Local energies of the spin-1 Heisenberg two-leg ladder with single-ion anisotropy

Each cell n ∈ ℤ has spins aₙ and bₙ of length 1 (ħ = 1), and

H = Σₙ [−aₙ·aₙ₊₁ − bₙ·bₙ₊₁ + aₙ·bₙ + 0.5 [(aᶻₙ)² + (bᶻₙ)²]].

Bound the ground-state energy per cell, e, by Barta's inequality with Jastrow functions.

Bounds are rounded outwards (lower ones down, upper ones and ⟨H⟩ up), but values after ≈ are rounded to the nearest. Gaps come from the printed bounds.

Turning every aₙ by π about z leaves no positive off-diagonal element. The ground state is then nonnegative, so for any ψ > 0, e is an average of the local energy Hψ/ψ per cell over configurations, and at least its minimum. For spins of length s and z component m, put ψ = φ Π √binomial(2s, s + m). A step from m to m ± 1 then contributes s ∓ m in place of a square root. A pattern lists the sites in the order a₁, b₁, a₂, … and repeats. In patterns, +, 0 and − are m = 1, 0 and −1.

For φ = 1 the local energy is 0 on ++, −2.5 on +0, −4 on +−, −3 on 00, −3.25 on +0+− and −3.5 on +−00, and a search of all patterns finds nothing lower than −4.

For φ = Πₙ u^((aᶻₙ)² + (bᶻₙ)²), lowering aᶻₙ and raising aᶻₙ₊₁ multiplies φ by u^(−2aᶻₙ + 2aᶻₙ₊₁ + 2); lowering bᶻₙ and raising bᶻₙ₊₁, by u^(−2bᶻₙ + 2bᶻₙ₊₁ + 2); lowering aᶻₙ and raising bᶻₙ, by u^(−2aᶻₙ + 2bᶻₙ + 2) (with the values before the move).

pattern | local energy | at u = 11/10
++ | 0 | 0.0000
+0 | −1.5 − u² | −2.7100
+− | −2 − 2u⁻² | −3.6529
00 | −3u² | −3.6300
+−00 | −2 − u⁻² − 0.5u² | −3.4314

Each piece of the local energy depends on at most three consecutive spins, so a configuration is a path through overlapping words, and the lowest is a cycle. The table shows a few, including the lowest from a search of them all, the pattern +−, so e ≥ −442/121 ≈ −3.6529.

A matrix-product state of bond dimension 32 gives e ≤ −2.794. Each row below optimizes one factor for every product of z components of its type and of even degree. Distances count places in the order above. The factors printed above were simplified, so a row of the same type can do better. A gap is the distance to −2.794 as a fraction of that bound's depth below the infinite-temperature energy of 2/3.

products | factors | e ≥ | gap | some lowest patterns | ⟨H⟩ in ψ | time
one site | 2 | −3.646 | 25% | +−, 00, −+ | −2.423 | 0.01 s
pairs, distance ≤ 1 | 4 | −3.195 | 12% | +−, 00, −+ | −2.688 | 0.01 s
pairs, distance ≤ 2 | 6 | −3.148 | 10% | +−, 00, −+ | −2.678 | 0.04 s
pairs, distance ≤ 3 | 8 | −2.999 | 5.9% | +−, 00, −+ | −2.736 | 0.4 s
degree ≤ 4, distance ≤ 1 | 6 | −3.148 | 10% | +−, 00, −+ | −2.682 | 0.03 s
degree ≤ 4, distance ≤ 2 | 16 | −3.081 | 8.3% | +−, 00, −+ | −2.680 | 0.1 s

So local energies and that state give −2.999 ≤ e ≤ −2.794. The lower bound comes from the optimized factors of the row “pairs, distance ≤ 3”, by a separate certificate that is not printed. For comparison, locally translation-invariant density matrices on six spins give e ≥ −2.894 (0.9 s), a gap of 0.100, which is 2.1 times narrower than the 0.205 of local energies. Altogether, with those density matrices, −2.894 ≤ e ≤ −2.794.